Barta bounds for the 7hφ level of OH⁸⁺ at R = 5

An electron in ℝ³ has H = −½Δ − 8/r_A − 1/r_B in atomic units, with A and B fixed 5 apart. With ξ = (r_A+r_B)/5 and η = (r_B−r_A)/5, 7hφ is ρ³e^(3iφ)f(ξ)g(η), in cylindrical ρ and φ, where f has one node and g has 2 nodes. We enclose its energy E without any integral.

Bounds are rounded outwards (lower ones down, upper ones up). Gaps come from the printed bounds.

For E = −(2/25)p², 2r_Ar_B(H−E) acts on fg as the sum of
X = −(ξ²−1)∂² − 8ξ∂ + p²(ξ²−1) − 45ξ and Y = −(1−η²)∂² + 8η∂ + p²(1−η²) − 35η.
X's second eigenvalue α and Y's third β grow with p and cancel at 7hφ, so α + β ≥ 0 at some p proves E ≥ −(2/25)p². Barta's inequality, applied between the nodes, keeps them within the ranges of Xf/f and Yg/g for trial functions with the right numbers of nodes. These ratios have poles unless Xf and Yg vanish at the nodes.

From below, take p = 3.173, t = (ξ−1)/(ξ+1) in [0,1), and f = (ξ+1)^(3.0911) e^(−3.173ξ)h(t). Then Xf/f has the term (6.346×7.0911 − 45)ξ ≥ 0.0001206, and the rest is −31.9805 − 18.8282t − [t(1−t)²h″ + (4 − 8.5098t − 8.1822t²)h′]/h. Put h = (t−0.36493)exp(∫v dt) with v ≈ 0.6629, which makes Xf vanish at 0.36493. That makes the rest
−23.6712 − 3.2764t + 4.9772t² − 0.4395t³,
whose turning and end values are −23.6712 at t = 0, −24.2272 at 0.34 and −22.4098 at 1. Adding the ξ term's 0.0001206, α ≥ −24.228.
Put g = (η−0.2054)(η−0.6817)exp(∫v dη) with v = ℓ + (η−0.2054)(η−0.6817)(−0.0479), where ℓ ≈ 2.9412 + 0.0783η has the least degree that makes Yg vanish at 0.2054 and 0.6817. Then Yg/g = 10.0679 − 35η − 10.0679η² − (1−η²)(8.7322 + 0.6130η − 0.2665η² − 0.0116η³ + 0.0023η⁴) + 8η(2.9345 + 0.1208η − 0.0479η²) − (−22.8996 − 12.0954η − 0.3981η² + 0.1916η³), the last bracket coming from differentiating the factor (η−0.2054)(η−0.6817). That is
24.2353 − 0.0414η + 0.2951η² + 0.0498η³ − 0.2688η⁴ − 0.0116η⁵ + 0.0023η⁶,
whose turning and end values are 24.2671 at η = −1, 24.3299 at −0.72, 24.2339 at 0.07, 24.3039 at 0.76 and 24.2606 at 1. So β ≥ 24.233, α + β ≥ 0.005, and E ≥ −(2/25)(3.173)² ≥ −0.8055. Here and below, coefficients are shown rounded, but each step and value uses the exact ones.

From above, take p = 3.14, and f = (ξ+1)^(3.165) e^(−3.14ξ)h(t). Then Xf/f has the term (6.28×7.165 − 45)ξ ≤ −0.0038, and the rest is −32.5362 − 19.5122t − [t(1−t)²h″ + (4 − 8.23t − 8.33t²)h′]/h. Put h = (t−0.3699)exp(∫v dt) with v ≈ 0.6266, which makes Xf vanish at 0.3699. That makes the rest
−24.2288 − 4.3753t + 4.7514t² − 0.3926t³,
whose turning and end values are −24.2288 at t = 0, −25.2781 at 0.49 and −24.2453 at 1. Adding the ξ term's −0.0038, α ≤ −24.232.
Put g = (η−0.204)(η−0.681)exp(∫v dη) with v = ℓ + (η−0.204)(η−0.681)(−0.028), where ℓ ≈ 2.9327 + 0.0745η has the least degree that makes Yg vanish at 0.204 and 0.681. Then Yg/g = 9.8596 − 35η − 9.8596η² − (1−η²)(8.6770 + 0.5253η − 0.1542η² − 0.0056η³ + 0.0008η⁴) + 8η(2.9288 + 0.0992η − 0.028η²) − (−22.9187 − 11.9745η − 0.3474η² + 0.112η³)
= 24.1012 − 0.1205η + 0.1130η² + 0.1949η³ − 0.1549η⁴ − 0.0056η⁵ + 0.0008η⁶,
whose turning and end values are 23.9912 at η = −1, 24.1560 at −0.51, 24.0789 at 0.34 and 24.1289 at 1. So β ≤ 24.156, α + β ≤ −0.076, and E ≤ −(2/25)(3.14)² ≤ −0.788.

At p = 3.173, α's floor −24.228 becomes −28.94 with the node 0.36493 at 0.35493 and −25.97 with the node 0.36493 at 0.37493. At p = 3.173, β's floor 24.233 becomes 19.23 with the node 0.2054 at 0.1554, 3.16 with the node 0.2054 at 0.2554, −8.76 with the node 0.6817 at 0.6317, 13.07 with the node 0.6817 at 0.7317 and 23.49 without the coefficient −0.0479. Without (ξ+1)^(3.0911), Xf/f would fall like −19.616ξ and give no bound.

Tuning p, the nodes and the polynomials in the two exponents, of the listed degrees in t and η, gives these bounds on E. It starts from a fit to the finite-difference results below. The slack is how far the floors lie under α and β at the true p.
degrees | lower | upper | gap/(−E) | slack under α, β | time
1, 2 | −0.808 | −0.789 | 2.4% | 0.1, 0.2 | 90 ms
1, 3 | −0.806 | −0.790 | 2.0% | 0.1, 0.03 | 60 ms
2, 4 | −0.80341 | −0.80267 | 0.092% | 0.03, 0.003 | 80 ms
2, 5 | −0.80337 | −0.80269 | 0.085% | 0.03, 0.0004 | 90 ms
3, 6 | −0.802984 | −0.802910 | 0.0092% | 0.0004, 4×10⁻⁵ | 0.1 s
4, 8 | −0.8029788 | −0.8029763 | 0.00031% | 0.0001, <10⁻⁶ | 0.1 s

Finite differences, uncertified, give E ≈ −0.802977 and α = −β ≈ −24.25, with f vanishing at t ≈ 0.366 and g vanishing at η ≈ 0.205 and 0.681.